Counting the levels of an ion with a frozen exponential core

In the continuum in three dimensions, H = −½∇² + V(r) in atomic units, with V(r) = −6/r − 2(1/r + 6)e^(−12r). For E = −0.3, −0.5 and −1.2, limit the number N(ℓ) of levels below E with angular momentum ℓ, and the total Σ(2ℓ + 1)N(ℓ).

Limits and their constants are rounded outwards to the digits shown (lower ones down, upper ones up), before being turned into whole counts; bounds on q may have an extra margin. The tables' limits and the percentages come from the printed numbers.

In t = ln r, N(ℓ) counts the levels of −d²/dt² − q below −λ², where λ = ℓ + ½ and q = r²(E − V)/0.5. At E = −0.3, q = 12r − 0.6r² + (4r + 24r²)e^(−12r), which peaks at r ≈ 10 and vanishes at 20.0. As q ≤ 60.01 ≤ 8.5², only ℓ ≤ 7 can count (Hardy). Each nodal interval needs its own share of ∫q₊^p dt, where q₊ = max(q, 0) (Bargmann for p = 1, otherwise Glaser–Martin–Grosse–Thirring):
∫q₊ dt ≈ 120.50, times 1/2, gives N ≤ 60.26/λ
∫q₊² dt ≈ 4801.4, times 3/16, gives N ≤ 900.3/λ³
∫q₊⁴ dt ≈ 1.1849×10⁷, times 945/8192, gives N ≤ 1367000/λ⁷
∫√q₊ dt ≈ 24.685, times 2/π, gives N ≤ 15.72, as V is monotonic (Calogero–Cohn)
Solvable wells in t, with y ∝ r^b, give both limits. Morse's c + A(2y − y²) has ⌈(√A − √(λ² − c))/|b| − ½⌉ levels. A negative count means none. Interval arithmetic proves:
(a) Aimed at ℓ = 0, y = r/10 allows q ≥ 60(2y − y²), so N ≥ ⌈7.245 − λ⌉.
(b) Aimed at ℓ = 0, y = r/10 allows q ≤ 0.2 + 60(2y − y²), so N ≤ ⌈7.246 − √(λ² − 0.2)⌉.
The table has the three integral limits that depend on λ, which are to be rounded down, and the lettered ones, which are to be rounded up. Then come the range that all the limits prove, Calogero and Cohn's included, and the true N from a validated node count.
ℓ | p=1 | p=2 | p=4 | (a) | (b) | proved | N
0 | 120.6 | 7210 | 175000000 | 6.74 | 7.03 | 7–8 | 7
1 | 40.2 | 267 | 80100 | 5.74 | 5.82 | 6 | 6
2 | 24.2 | 57.7 | 2240 | 4.74 | 4.79 | 5 | 5
3 | 17.3 | 20.999 | 213 | 3.74 | 3.78 | 4 | 4
4 | 13.4 | 9.88 | 36.6 | 2.74 | 2.77 | 3 | 3
5 | 10.96 | 5.42 | 8.98 | 1.74 | 1.77 | 2 | 2
6 | 9.28 | 3.28 | 2.79 | 0.74 | 0.77 | 1 | 1
7 | 8.04 | 2.14 | 1.03 | −0.26 | −0.24 | 0 | 0
The total, 140, is bracketed by 7 + 18 + 25 + 28 + 27 + 22 + 13 = 140 and 8 + 18 + 25 + 28 + 27 + 22 + 13 = 141. For ℓ ≤ 7, Bargmann alone allows 943, and all the integrals 417. Numerically, as λ rises from ½, N drops at λ ≈ 1.28, 2.25, 3.25, 4.25, 5.25, 6.25 and 7.25. These have Σλ ≈ 29.78 and Σλ³ ≈ 894.5, which are 49% and 99% of their Lieb–Thirring limits, 60.26 and 900.3.

At E = −0.5, q = 12r − r² + (4r + 24r²)e^(−12r), which peaks at r ≈ 6.0 and vanishes at 12.0. As q ≤ 36.01 ≤ 6.5², only ℓ ≤ 5 can count. The integrals are about 72.500, 1729.4, 1535700 and 19.200, so N ≤ 36.26/λ, 324.3/λ³, 177200/λ⁷ and 12.23.
(a) Aimed at ℓ = 0, y = r/6 allows q ≥ 36(2y − y²), so N ≥ ⌈5.500 − λ⌉.
(b) Aimed at ℓ = 0, y = r/6 allows q ≤ 0.2 + 36(2y − y²), so N ≤ ⌈5.500 − √(λ² − 0.2)⌉.
ℓ | p=1 | p=2 | p=4 | (a) | (b) | proved | N
0 | 72.6 | 2600 | 22700000 | 5.00 | 5.28 | 5–6 | 6
1 | 24.2 | 96.1 | 10400 | 4.00 | 4.07 | 4–5 | 5
2 | 14.6 | 20.8 | 291 | 3.00 | 3.05 | 3–4 | 4
3 | 10.4 | 7.57 | 27.6 | 2.00 | 2.03 | 2–3 | 3
4 | 8.06 | 3.56 | 4.75 | 1.00 | 1.03 | 1–2 | 2
5 | 6.60 | 1.95 | 1.17 | 0.00 | 0.02 | 0–1 | 1
The total, 91, is bracketed by 5 + 12 + 15 + 14 + 9 = 55 and 6 + 15 + 20 + 21 + 18 + 11 = 91.

At E = −1.2, q = 4r(1 + 6r)e^(−12r) − 2.4r(r − 5), which peaks at r ≈ 2.5 and vanishes at 5.00. As q ≤ 15.01 ≤ 4.5², only ℓ ≤ 3 can count. The integrals are about 30.500, 301.34, 46306 and 12.519, so N ≤ 15.26/λ, 56.51/λ³, 5342/λ⁷ and 7.97.
(a) Aimed at ℓ = 0, y = r/2.5 allows q ≥ 15(2y − y²), so N ≥ ⌈3.372 − λ⌉.
(b) Aimed at ℓ = 0, y = r/2.5 allows q ≤ 0.2 + 15(2y − y²), so N ≤ ⌈3.373 − √(λ² − 0.2)⌉.
ℓ | p=1 | p=2 | p=4 | (a) | (b) | proved | N
0 | 30.6 | 453 | 684000 | 2.87 | 3.15 | 3–4 | 3
1 | 10.2 | 16.8 | 313 | 1.87 | 1.95 | 2 | 2
2 | 6.11 | 3.62 | 8.76 | 0.87 | 0.92 | 1 | 1
3 | 4.36 | 1.32 | 0.84 | −0.13 | −0.09 | 0 | 0
The total, 14, is bracketed by 3 + 6 + 5 = 14 and 4 + 6 + 5 = 15.

Where the rounded working above lands on a short decimal, the bound is taken one unit further out, to allow for the digits not shown.